Where Temple's bound loses for ¹A₁, ³T₂ and ¹T₂ in two electrons on four charges 2/3 (regular tetrahedron, R = 2.5 bohr)

Two electrons move in the continuum around fixed point charges: X(1), X(2), X(3) and X(4) form a regular tetrahedron of edge R, where R = 2.5. In atomic units Ĥ = h₁ + h₂ + 1/r₁₂, with h = −∇²/2 − (2/3)/r_X(1) − (2/3)/r_X(2) − (2/3)/r_X(3) − (2/3)/r_X(4). Energies omit the Coulomb energy among the centres, 6·(4/9)/2.5 ≈ 1.067. The point group is Td, with X(1) at (0.88, 0.88, 0.88), X(2) at (−0.88, −0.88, 0.88), X(3) at (0.88, −0.88, −0.88) and X(4) at (−0.88, 0.88, −0.88). In each of the sectors ¹A₁ (totally symmetric), ³T₂ (transforming like z) and ¹T₂, the levels are E₀ ≤ E₁ ≤ …, with each multiplet counted once. How is a trial function's residual spread over kinetic energy, and what does weighting it gain?

Bounds are rounded outwards (lower ones and ρ down, upper ones up), and gaps and percentages come from the printed numbers. Gaps, w and w·m are rounded up, and shares of ‖r‖² down.

Certified lower bounds on the levels of h include −1.1803 (1a₁), −0.7448 (1t₂), −0.4858 (2a₁), −0.4001 (2t₂) and −0.3404 (3t₂). Their sums bound the levels of Ĥ, as the repulsion is positive. Bazley's projection, 1/r₁₂ ≥ (Q r₁₂ Q)⁻¹ with Q spanned by the pairs of 39 orbitals, restores part of it:

sector | some low configurations without repulsion | Bazley's E₀ ≥ | Bazley's E₁ ≥
¹A₁ | (1a₁)² −2.3606, 1a₁ 2a₁ −1.6661, (1t₂)² −1.4896 | −1.8972 | −1.4096
³T₂ | 1a₁ 1t₂ −1.9251, 1a₁ 2t₂ −1.5804, 1a₁ 3t₂ −1.5207 | −1.6020 | −1.3653
¹T₂ | 1a₁ 1t₂ −1.9251, 1a₁ 2t₂ −1.5804, 1a₁ 3t₂ −1.5207 | −1.5112 | −1.3653

For a normalized ψ of K symmetrized correlated Gaussians, λ = ⟨Ĥ⟩ is an upper bound and r = (Ĥ − λ)ψ is the residual. If λ < ρ ≤ E₁, then (Ĥ − E₀)(Ĥ − ρ) ≥ 0, which gives Temple's E₀ ≥ λ − ‖r‖²/(ρ − λ). Even with half its kinetic energy, h is certified to stay above −1.45. So with T the electrons' kinetic energy and any s > 0, Ĥ + c ≥ (T + s)/2 for c = 2.9 + s/2. Dividing the product by Ĥ + c discounts the residual's short wavelengths, and gives the weighted bound E₀ ≥ λ − μ(ρ + c)/(ρ − λ) for a certified μ ≥ 2⟨r|(T + s)⁻¹|r⟩. Both norms are rounded up far enough to cover the rounding of λ.

Both norms come from m(t) = ⟨r|exp(−tT)|r⟩, in which kinetic energies above about 1/t are damped: ‖r‖² = m(0), and μ must be at least 2∫exp(−st)m(t)dt over t > 0. That integrand is convex, so trapezoids overestimate it, and any μ ≥ Σ w·m will do. The weight w is exp(−st) times the lengths of the intervals beside t, with 2/s for the unbounded one. Each sector's first table has m for several bases, and that sum for the largest, all rounded up. Its second compares some smaller bases' gaps with their error, estimated by the height δ of their λ above the best one.

¹A₁ has ρ = −1.41, s = 0.5 and c = 3.15:

t | m, K = 4 | m, K = 16 | m, K = 64 | w | w·m
0 | 0.119 | 0.0237 | 0.00300 | 2.00×10⁻⁵ | 6.00×10⁻⁸
2×10⁻⁵ | not computed | not computed | 0.000352 | 0.000100 | 3.52×10⁻⁸
0.0001 | not computed | not computed | 0.000129 | 0.000480 | 6.20×10⁻⁸
0.0005 | not computed | 0.00459 | 3.38×10⁻⁵ | 0.00190 | 6.43×10⁻⁸
0.002 | 0.0669 | 0.00173 | 1.27×10⁻⁵ | 0.00950 | 1.21×10⁻⁷
0.01 | 0.0313 | 0.000693 | 3.78×10⁻⁶ | 0.0478 | 1.81×10⁻⁷
0.05 | 0.00853 | 0.000204 | 9.58×10⁻⁷ | 0.186 | 1.79×10⁻⁷
0.2 | 0.00230 | 4.61×10⁻⁵ | 1.98×10⁻⁷ | 0.860 | 1.71×10⁻⁷
1 | 0.000261 | 3.17×10⁻⁶ | 1.22×10⁻⁸ | 2.92 | 3.57×10⁻⁸

The sum is at most 9.10×10⁻⁷. With μ = 9.10×10⁻⁷ and λ = −1.88757103 the gap is 9.10×10⁻⁷·1.74/0.47757103 ≤ 0.00000332, against Temple's 0.00300/0.47757103 ≤ 0.00629. So E₀ ∈ [−1.88757435, −1.88757103].

K | λ | δ | ‖r‖² | μ | Temple gap/δ | weighted gap/δ
1 | −1.852 | 0.0356 | 0.285 | 0.0841 | 18 | 9.3
2 | −1.875 | 0.0126 | 0.204 | 0.0320 | 35 | 9.5
4 | −1.8849 | 0.00267 | 0.119 | 0.00671 | 94 | 9.2
8 | −1.88708 | 0.000491 | 0.0714 | 0.00137 | 305 | 10
16 | −1.887512 | 5.90×10⁻⁵ | 0.0237 | 0.000158 | 841 | 9.8

³T₂ has ρ = −1.366, s = 0.5 and c = 3.15:

t | m, K = 8 | m, K = 32 | m, K = 128 | w | w·m
0 | 0.0609 | 0.0157 | 0.00277 | 0.000100 | 2.77×10⁻⁷
0.0001 | not computed | not computed | 0.000115 | 0.000500 | 5.75×10⁻⁸
0.0005 | not computed | 0.00226 | 3.95×10⁻⁵ | 0.00190 | 7.51×10⁻⁸
0.002 | 0.0251 | 0.000787 | 1.66×10⁻⁵ | 0.00950 | 1.58×10⁻⁷
0.01 | 0.0132 | 0.000263 | 6.83×10⁻⁶ | 0.0478 | 3.27×10⁻⁷
0.05 | 0.00548 | 9.44×10⁻⁵ | 2.40×10⁻⁶ | 0.186 | 4.47×10⁻⁷
0.2 | 0.00124 | 2.57×10⁻⁵ | 5.70×10⁻⁷ | 0.860 | 4.91×10⁻⁷
1 | 0.000129 | 2.18×10⁻⁶ | 4.76×10⁻⁸ | 2.92 | 1.39×10⁻⁷

The sum is at most 1.98×10⁻⁶. With μ = 1.98×10⁻⁶ and λ = −1.5990489 the gap is 1.98×10⁻⁶·1.784/0.2330489 ≤ 0.0000152, against Temple's 0.00277/0.2330489 ≤ 0.0119. So E₀ ∈ [−1.5990641, −1.5990489].

K | λ | δ | ‖r‖² | μ | Temple gap/δ | weighted gap/δ
1 | −1.551 | 0.0480 | 0.215 | 0.0845 | 24 | 17
2 | −1.584 | 0.0150 | 0.172 | 0.0293 | 53 | 16
4 | −1.5937 | 0.00535 | 0.115 | 0.0116 | 94 | 17
8 | −1.5975 | 0.00155 | 0.0609 | 0.00346 | 170 | 17
16 | −1.59884 | 0.000209 | 0.0316 | 0.000525 | 649 | 19

¹T₂ has ρ = −1.366, s = 0.5 and c = 3.15:

t | m, K = 8 | m, K = 32 | m, K = 128 | w | w·m
0 | 0.110 | 0.0233 | 0.00397 | 0.000100 | 3.97×10⁻⁷
0.0001 | not computed | not computed | 0.000415 | 0.000500 | 2.08×10⁻⁷
0.0005 | not computed | 0.00654 | 0.000120 | 0.00190 | 2.28×10⁻⁷
0.002 | not computed | 0.00234 | 4.42×10⁻⁵ | 0.00950 | 4.20×10⁻⁷
0.01 | 0.0392 | 0.000755 | 1.58×10⁻⁵ | 0.0478 | 7.56×10⁻⁷
0.05 | 0.0102 | 0.000244 | 5.22×10⁻⁶ | 0.186 | 9.71×10⁻⁷
0.2 | 0.00276 | 6.86×10⁻⁵ | 1.31×10⁻⁶ | 0.860 | 1.13×10⁻⁶
1 | 0.000532 | 7.34×10⁻⁶ | 1.23×10⁻⁷ | 2.92 | 3.60×10⁻⁷

The sum is at most 4.47×10⁻⁶. With μ = 4.47×10⁻⁶ and λ = −1.5025669 the gap is 4.47×10⁻⁶·1.784/0.1365669 ≤ 0.0000584, against Temple's 0.00397/0.1365669 ≤ 0.0291. So E₀ ∈ [−1.5026253, −1.5025669].

K | λ | δ | ‖r‖² | μ | Temple gap/δ | weighted gap/δ
1 | −1.445 | 0.0576 | 0.209 | 0.0971 | 46 | 38
2 | −1.472 | 0.0306 | 0.201 | 0.0605 | 62 | 33
4 | −1.489 | 0.0136 | 0.166 | 0.0280 | 99 | 30

At most 2.72 m(t) of ‖r‖² can lie at kinetic energies T < 1/t, so the rest lies higher. That share is shown for the largest basis, using a lower bound on its ‖r‖². The table also gives the factors by which the error and the two norms fall as K grows, and the enclosure's width relative to the ionization energy (the ion's ground energy, from a separate trial function, less this level's upper bound: −1.180 + 1.887 = 0.707 for ¹A₁, −1.180 + 1.599 = 0.419 for ³T₂, −1.180 + 1.502 = 0.322 for ¹T₂).

sector | share of ‖r‖² | K | δ falls by | μ by | ‖r‖² by | width | seconds for the largest basis
¹A₁ | 1 − 2.72·0.000129/0.00298 ≥ 88% at T > 10000 | 4 → 16 | 45 | 42 | 5.0 | 0.00047% | 70
³T₂ | 1 − 2.72·0.000115/0.00275 ≥ 88% at T > 10000 | 4 → 16 | 26 | 22 | 3.6 | 0.0036% | 89
¹T₂ | 1 − 2.72·0.000415/0.00395 ≥ 71% at T > 10000 | 1 → 4 | 4.2 | 3.5 | 1.3 | 0.018% | 89